Spectral gap of a quantum graph with 13 vertices and 20 wires

The wires are BD, CE, DG, EJ, FH, HM of length 1; AB, AK, BC, BE, CD, CI, EF, GJ, HI, JK of length 2; AI, FK, GL, IJ of length 4. The Hamiltonian is −d²/dx², with ψ continuous and outgoing slopes that add up to zero at each vertex, so λ₁ = 0. Bound the gap λ₂. Does an extra wire raise it or lower it?

Bounds are rounded outwards (lower ones down, upper ones up). Percentages and ratios come from the printed bounds.

Cutting GL or HM disconnects the graph, so rearrangement compares it only with an interval of the same length 42 (Nicaise): λ₂ ≥ π²/1764 ≥ 0.00559.

From above, take ψ linear on each wire, with A = −1, B = 0, C = 0, D = 1, E = 0, F = −1, G = 2, H = −1, I = −1, J = 0, K = −1, L = 6, M = −1.

wire | ℓ | ∫ψ′² | ∫ψ | ∫ψ²
AB | 2 | 1/2 | −1 | 2/3
AI | 4 | 0 | −4 | 4
AK | 2 | 0 | −2 | 2
BC | 2 | 0 | 0 | 0
BD | 1 | 1 | 1/2 | 1/3
BE | 2 | 0 | 0 | 0
CD | 2 | 1/2 | 1 | 2/3
CE | 1 | 0 | 0 | 0
CI | 2 | 1/2 | −1 | 2/3
DG | 1 | 1 | 3/2 | 7/3
EF | 2 | 1/2 | −1 | 2/3
EJ | 1 | 0 | 0 | 0
FH | 1 | 0 | −1 | 1
FK | 4 | 0 | −4 | 4
GJ | 2 | 2 | 2 | 8/3
GL | 4 | 4 | 16 | 208/3
HI | 2 | 0 | −2 | 2
HM | 1 | 0 | −1 | 1
IJ | 4 | 1/4 | −2 | 4/3
JK | 2 | 1/2 | −1 | 2/3
all | 42 | 43/4 | 1 | 280/3

With its mean removed, λ₂ ≤ (43/4)/(280/3 − 1²/42) = 903/7838 ≤ 0.1153.

On all such functions, ∫ψ′² − 0.111∫ψ² has the diagonal (0.954, 2.241, 2.241, 2.352, 2.778, 1.491, 1.491, 2.352, 1.056, 1.917, 0.954, 0.102, 0.963) and the off-diagonals −1.0185 for ℓ = 1, −0.537 for ℓ = 2 and −0.324 for ℓ = 4. Of its pivots 0.954, 1.94, 2.09, 1.50, 1.61, 1.31, 0.619, 1.53, −0.167, 13.9, 1.32, 0.024, 0.0080, one is negative, so these functions' gap exceeds 0.111. The rest of a general ψ vanishes at the vertices, adds its energy without a cross term, and costs at least π²/16. By Cauchy–Schwarz, 1/λ₂ ≤ 1/0.111 + 16/π², so λ₂ ≥ 0.09407. Dividing the wires into equal elements, the same two arguments give:

length | nodes | lower | upper | width/upper | time
1 | 35 | 0.09860 | 0.09961 | 1.0% | 2 ms
1/2 | 77 | 0.09874 | 0.09899 | 0.25% | 6 ms
1/4 | 161 | 0.098774 | 0.098837 | 0.064% | 20 ms
1/8 | 329 | 0.098782 | 0.098799 | 0.017% | 80 ms

On a wire of length ℓ, a solution of energy k² is fixed by its end values, which allows an exact count. The number of levels below k² is Σ⌊kℓ/π⌋ plus the number of negative Gaussian pivots of the vertex matrix with diagonal Σ cot kℓ and off-diagonals −1/sin kℓ.

Here every kℓ is below π, so only the pivots count.

k | pivots, A to M | count
0.3143 | 3.08, 6.26, 6.74, 4.87, 5.34, 4.23, 2.14, 4.99, −0.062, 299, 4.54, 0.073, 0.00021 | 1
0.31431 | 3.08, 6.26, 6.74, 4.87, 5.34, 4.23, 2.14, 4.99, −0.063, 297, 4.54, 0.073, −0.00098 | 2

The count alone gives 0.0987844 ≤ λ₂ ≤ 0.0987908, and its lower bound is 18 times the first one.

An extra wire adds both a connection and some length. The same count is repeated for four of the 78 pairs of vertices, starting where the trial ψ differs most.

added | ℓ | trial ψ at its vertices | new λ₂ ≥ | new λ₂ ≤ | change of midpoint
AL | 1 | −1, 6 | 0.16907 | 0.16908 | +71%
AL | 3 | −1, 6 | 0.13245 | 0.13246 | +34%
AL | 8 | −1, 6 | 0.066038 | 0.066039 | −33%
DH | 1 | 1, −1 | 0.10946 | 0.10947 | +11%
DH | 3 | 1, −1 | 0.10539 | 0.10540 | +6.7%
DH | 8 | 1, −1 | 0.099231 | 0.099232 | +0.45%
DE | 1 | 1, 0 | 0.10362 | 0.10363 | +4.9%
DE | 3 | 1, 0 | 0.10094 | 0.10095 | +2.2%
DE | 8 | 1, 0 | 0.097949 | 0.097950 | −0.85%
CJ | 1 | 0, 0 | 0.098832 | 0.098833 | +0.05%
CJ | 3 | 0, 0 | 0.098790 | 0.098791 | unresolved
CJ | 8 | 0, 0 | 0.098653 | 0.098655 | −0.14%

Among these, the largest rise is 71%, for AL of length 1, and the largest fall is 33%, for AL of length 8.